Temple and Schur bounds for Mn₂Fe₂ as a triangle with a dangling site

Sites 1, 2 are Mn³⁺ (s = 2); sites 3, 4 are Fe³⁺ (s = 5/2). H = Σ J Sᵢ·Sⱼ over 4 bonds (model values, cm⁻¹):
J = 30 on 3–4
J = 24 on 1–2
J = 20 on 1–3, 2–3
Bound E(S), the lowest energy of total spin S, and find the ground state's spin.

Bounds are rounded outwards (lower ones down, upper ones up), and the squared elements w and the terms of Schur's sum are rounded up. Errors and differences come from the printed numbers.

With S(…) summing spins, H is H₀ = 24 S₁·S₂ + 20 S(1,2,4)·S₃ plus V = 10 S₃·S₄. If S(1,2) and S(1,2,4) have spins a and b, H₀ has Kambe's levels ε = 12 a(a+1) − 10 b(b+1) + 10 S(S+1) − 231.5. Also 10 S₃·S₄ ≥ −10×(5/2)×(5/2 + 1) = −87.5.

By Weyl, a sector's nth level is at least its nth ε − 87.5; ρ is this bound for n = 2. Its first Kambe state has ⟨H⟩ = η ≥ E, where each bond of V adds J × projection factors × the dot product of the groups it joins. V's squared elements w to other states follow from 6j symbols, and only nonzero ones are listed. Temple gives E ≥ η − Σw/(ρ − η) if η < ρ. The Schur complement gives E ≥ L if L < ρ and Σ w/(ε − 87.5 − L) ≤ η − L.

S = 1, 13 multiplets: (a, b) = (1, 7/2) at ε = −345, (0, 5/2) at −299, (2, 7/2) at −297, (1, 5/2) at −275, …
  η = −345 + 10×(5/7)×(−45/4) = −5955/14, between −425.3572 and −425.3571, and ρ = −386.5.
  To (1, 5/2) at −275: w = 10²×100/147 < 68.03
  Temple: E ≥ −425.3572 − 68.03/38.8571 ≥ −427.108.
  Schur: L = −426.422 works, as 68.03/63.922 ≤ 1.0643 ≤ 1.0648.

S = 2, 18 multiplets: (a, b) = (2, 9/2) at ε = −347, (1, 7/2) at −305, (3, 9/2) at −275, (0, 5/2) at −259, …
  η = −347 + 10×(5/9)×(−55/4) = −7621/18, between −423.38889 and −423.38888, and ρ = −392.5.
  To (2, 7/2) at −257: w = 10²×125/81 < 154.33
  Temple: E ≥ −423.38889 − 154.33/30.88888 ≥ −428.386.
  Schur: L = −425.299 works, as 154.33/80.799 ≤ 1.91005 ≤ 1.91011.

Diagonalization certifies −426.19158 ≤ E(1) ≤ −426.19157. Errors from that upper end, relative to η − E ≈ −425.3571 + 426.19157 = 0.83447, with Schur and Ritz keeping the lowest Kambe states exactly:
  Weyl: ≥ −432.5 (756%)
  Temple: ≥ −427.108 (110%)
  1 to 3 states: ≥ −426.422 (28%), ≤ −425.3571 (100%)
  5 states: ≥ −426.1929 (0.16%), ≤ −426.181 (1.3%)
  9 states: ≥ −426.19158 (<0.01%), ≤ −426.19157 (<0.01%)
Second-order perturbation theory, −425.3571 − 68.03/70 ≈ −426.329, is too low by 16% of η − E.

For other spins Weyl gives E(3) ≥ −412.5 from (3, 11/2), E(0) ≥ −406.5 from (0, 5/2), E(4) ≥ −366.5 from (4, 13/2), and no less for the rest. So S = 1 is lowest, by between −425.299 + 426.19157 = 0.89257 and −423.38888 + 426.19158 = 2.8027 cm⁻¹.